Stretching zero-point energy of isocyanic acid

Consider the 3 bonds of isocyanic acid (SMILES N=C=O), leaving out all other motion: 1 is C–N (1.210 Å, a = 2.16 Å⁻¹); 2 is C–O (1.164 Å, a = 2.33 Å⁻¹); 3 is N–H (1.004 Å, a = 2.12 Å⁻¹). With Δrᵢ a bond's extension and aᵢ its Morse parameter, let xᵢ = aᵢΔrᵢ ∈ ℝ, pᵢ = −i∂/∂xᵢ and yᵢ = 1 − exp(−xᵢ). Wilson's kinetic matrix and B3LYP/def2-TZVPP force constants, rounded and without couplings under 0.4%, give symmetric matrices g and f. In cm⁻¹, H = p·gp + y·fy, with

p·gp = 12.2p₁² + 13.3p₂² + 80.6p₃² − 14p₁p₂ − 6.4p₁p₃,
y·fy = 77500y₁² + 74400y₂² + 42200y₃² + 13000y₁y₂ − 930y₁y₃ − 1400y₂y₃.

Bound its lowest eigenvalue E. All claims are about this model, not about experiment.

Bounds, including any figure marked "at least", are rounded outwards (lower ones down, upper ones up); within lower bounds, ε and d·η/2 are rounded up, and the bonds' energies down, while the full N is shrunk slightly. The percentages below come from the printed numbers.

Uncoupled, each bond would be a Morse oscillator with energy √(gᵢᵢfᵢᵢ) − gᵢᵢ/4, in all 969.318 + 991.421 + 1824.117 = 3784.856. Since |2gᵢⱼpᵢpⱼ| ≤ ε(gᵢᵢpᵢ² + gⱼⱼpⱼ²) for ε = |gᵢⱼ|/√(gᵢᵢgⱼⱼ), and likewise for f, paying for the cross terms leaves the shares (0.347, 0.45, 0.897) of the gᵢᵢ and (0.905, 0.901, 0.978) of the fᵢᵢ. So E ≥ 543.84 + 631.9 + 1709.31 = 2885.05, and with one quantum in bond 1 the next level is at least 3966.39.

Completing a square with any vector field F(x) gives p·gp ≥ div F − F·g⁻¹F. Take F = N(y − η) for a matrix N with diagonal d, so that div F = Σdᵢ(1 − yᵢ), and put η = f⁻¹d/2. What remains is a quadratic form, and

E ≥ tr N − d·η/2 whenever f − Nᵀg⁻¹N ⪰ 0.

For N = diag(606, 671.6, 1743.5) that matrix has the pivots 33700, 14800, 3.67, and E ≥ 3021.1 − 20.70. The choice N = √(gf) makes the matrix vanish. Its trace is half the sum of the harmonic frequencies 1364.6, 2336.5, 3697.6, which before their rounding is at least 3699.32. It has d = (915.26, 940.90, 1843.16) and η = (0.00553, 0.00605, 0.0220), whose unrounded values give d·η/2 ≤ 25.65. A rounded version that passes the test exactly is N = [915.25, −237.64, −49.8; −246.07, 940.9, −6.58; −106.78, −36.85, 1843.16], which gives 3673.66.

From above, take the product of exp(−bᵢ(1 − mᵢ)xᵢ + bᵢyᵢ), with b = (79.7, 74.79, 22.88) and means ⟨y⟩ = m = (0.00587, 0.00638, 0.022). Its energy is 1879.28 (kinetic) + 1879.48 (variances) + 26.29 (m·fm). Ritz's method multiplies it by polynomials in y. Each distance below is to the best opposite bound, 3673.77 or 3673.98, relative to the anharmonic correction 25.65.

method | bound | distance | time
N diagonal | ≥ 3000.40 | 2630% | 20 ms
N on bonds that meet (7 entries) | ≥ 3666.8 | 28% | 20 ms
N full (9 entries) | ≥ 3673.67 | 1.2% | 3 ms
degree 0 (1 function) | ≤ 3785.1 | 434% | 20 ms
degree 2 (10 functions) | ≤ 3681.5 | 30% | 20 ms
degree 4 (35 functions) | ≤ 3674.58 | 3.2% | 20 ms
degree 6 (84 functions) | ≤ 3674.03 | 1.0% | 30 ms
degree 8 (165 functions) | ≤ 3673.98 | 0.82% | 30 ms

Temple's inequality, with the variance 60.26 at degree 8 and the next level's bound 3966.39, gives E ≥ 3673.77. That beats the full N. So 3673.77 ≤ E ≤ 3673.98 for isocyanic acid, and the uncoupled value is too high by at least 110.

Forcing some entries of N to zero, and maximizing its trace again, shows what the 3 kinds of pair with the largest |NᵢⱼNⱼᵢ| are worth; the loss is the fall in the lower bound. Couplings are relative to the geometric mean of the diagonal, and the correlation of the y's is the Ritz state's.

pairs | bonds | in g | in f | correlation | loss
(1,2) | C–N, C–O | −0.550 | 0.086 | −0.338 | 480
(1,3) | C–N, N–H | −0.102 | −0.008 | −0.048 | 93
(2,3) | C–O, N–H | 0 | −0.012 | 0.0005 | 6.9

For other masses, recalculate the full N, and the Ritz value at degree 8 with b and m adapted to the new g. A deuteron on bond 3 makes g₃₃ = 43.04 and 3183.92 ≤ E ≤ 3184.25.

Gaps and ratios use the printed bounds unless stated. Intermediate decimals and uncertified values are each rounded from full precision. The final lower bound is from Temple's inequality. The rounded N that is printed proves less.